The mixture A₂BC in a three-dimensional trap, with Coulomb forces

Two bosons A of mass 4, one particle B of mass 1 and one particle C of mass 1 move in ℝ³, each with p²/2m + ½mx² (ħ = ω = 1). A pair at distance r has V = 1/r for AA, V = 1.5/r for AB, V = 0.5/r for AC and V = 0.75/r for BC. E is the ground-state energy.

Bounds, including those on the pairs' levels, are rounded outwards (lower ones down, upper ones up). The gap and its percentage come from the printed numbers.

The total mass is 8 + 1 + 1 = 10. Post's identity makes H − 3/2 a sum of pair terms ½wp² + ½kr² + V, with k = mm′/10 and w = (m + m′)²/(10mm′). Bazley's projection certifies their levels.
pair | number | k | w | √(wk) | first order | level ≥
AA | 1 | 8/5 | 2/5 | 0.8000 | 1.2000 + 1.5958 | 2.5143
AB | 2 | 2/5 | 5/8 | 0.5000 | 0.7500 + 1.5139 | 1.9109
AC | 2 | 2/5 | 5/8 | 0.5000 | 0.7500 + 0.5046 | 1.2022
BC | 1 | 1/10 | 2/5 | 0.2000 | 0.3000 + 0.5984 | 0.7599
So E ≥ 1.5 + 2.5143 + 2 × 1.9109 + 2 × 1.2022 + 0.7599 = 11.0004.

The internal kinetic energy of A₂ can be reshared, since any normalized mix of pᵢ − P/N, pⱼ − P′/N′ and two species' relative momentum is conjugate to r, with P and P′ their total momenta. A share s from N bosons of total mass M gives like pairs w = 4s/M, and n unlike pairs √w = Σ√(s(N − 1)²/Mn) + √((M + M′)²/10MM′n). A gives 0.79 (was 4/5) to AA, 0.09 (was 1/10) to AB and 0.12 (was 1/10) to AC (0.66 s to optimize).
pair | w, rounded down | √(wk) | first order | level ≥
AA | 0.79 × 1/2 ≥ 0.39500 | 0.7950 | 1.1925 + 1.6008 | 2.5090
AB | [√(0.09 × 1/16) + √(81/160)]² ≥ 0.61860 | 0.4974334 | 0.7462 + 1.5178 | 1.9084
AC | [√(0.12 × 1/16) + √(81/160)]² ≥ 0.63698 | 0.5048 | 0.7572 + 0.5022 | 1.2078
BC | 2/5 ≥ 0.40000 | 0.2000 | 0.3000 + 0.5984 | 0.7599
Now E ≥ 1.5 + 2.5090 + 2 × 1.9084 + 2 × 1.2078 + 0.7599 = 11.0013.

From above take exp(−½Σar²), with a = 0.97 for AA, 0.2 for AB, 0.31 for AC and 0.041 for BC. A pair has ⟨r²⟩ = (3/2)R and ⟨1/r⟩ = 2/√(πR), where R is its resistance in a network of conductances a. Modes within A have stiffness 2 × 0.97 + 1 × 0.2 + 1 × 0.31 = 2.45. Energies are rounded up.
pair | R | (3/4)a(1/m + 1/m′) | (3/4)kR | ⟨V⟩ | all such pairs
AA | 2/2.45 ≈ 0.81633 | 0.3638 | 0.9796 | 1.2489 | 2.5923
AB | (1/2)/2.45 + 1/0.4385 ≈ 2.485 | 0.1875 | 0.7455 | 1.0738 | 4.0136
AC | (1/2)/2.45 + 1/0.6572 ≈ 1.726 | 0.2907 | 0.5178 | 0.4295 | 2.4760
BC | 1/0.28414 ≈ 3.519 | 0.0615 | 0.2640 | 0.4512 | 0.7767
With the centre of mass, E ≤ 11.3586.

So 11.0013 ≤ E ≤ 11.3586. The gap 0.3573 is 7.6% of the trial state's Σ|⟨V⟩| = 4.71, and resharing gained little. Gaussians of the unrounded widths overshoot the reshared levels by totals of 0.0824 for AA, 0.1952 for AB, 0.0327 for AC and 0.0405 for BC, leaving 0.0065 for the trial state's extra kinetic energy and rounding.

Scaling every V gives:
V for AB | A's share to AB | Post | reshared | upper
0.3/r | 0.09 | 7.178 | 7.178 | 7.202
6/r | 0.1 | 20.869 | 20.869 | 22.986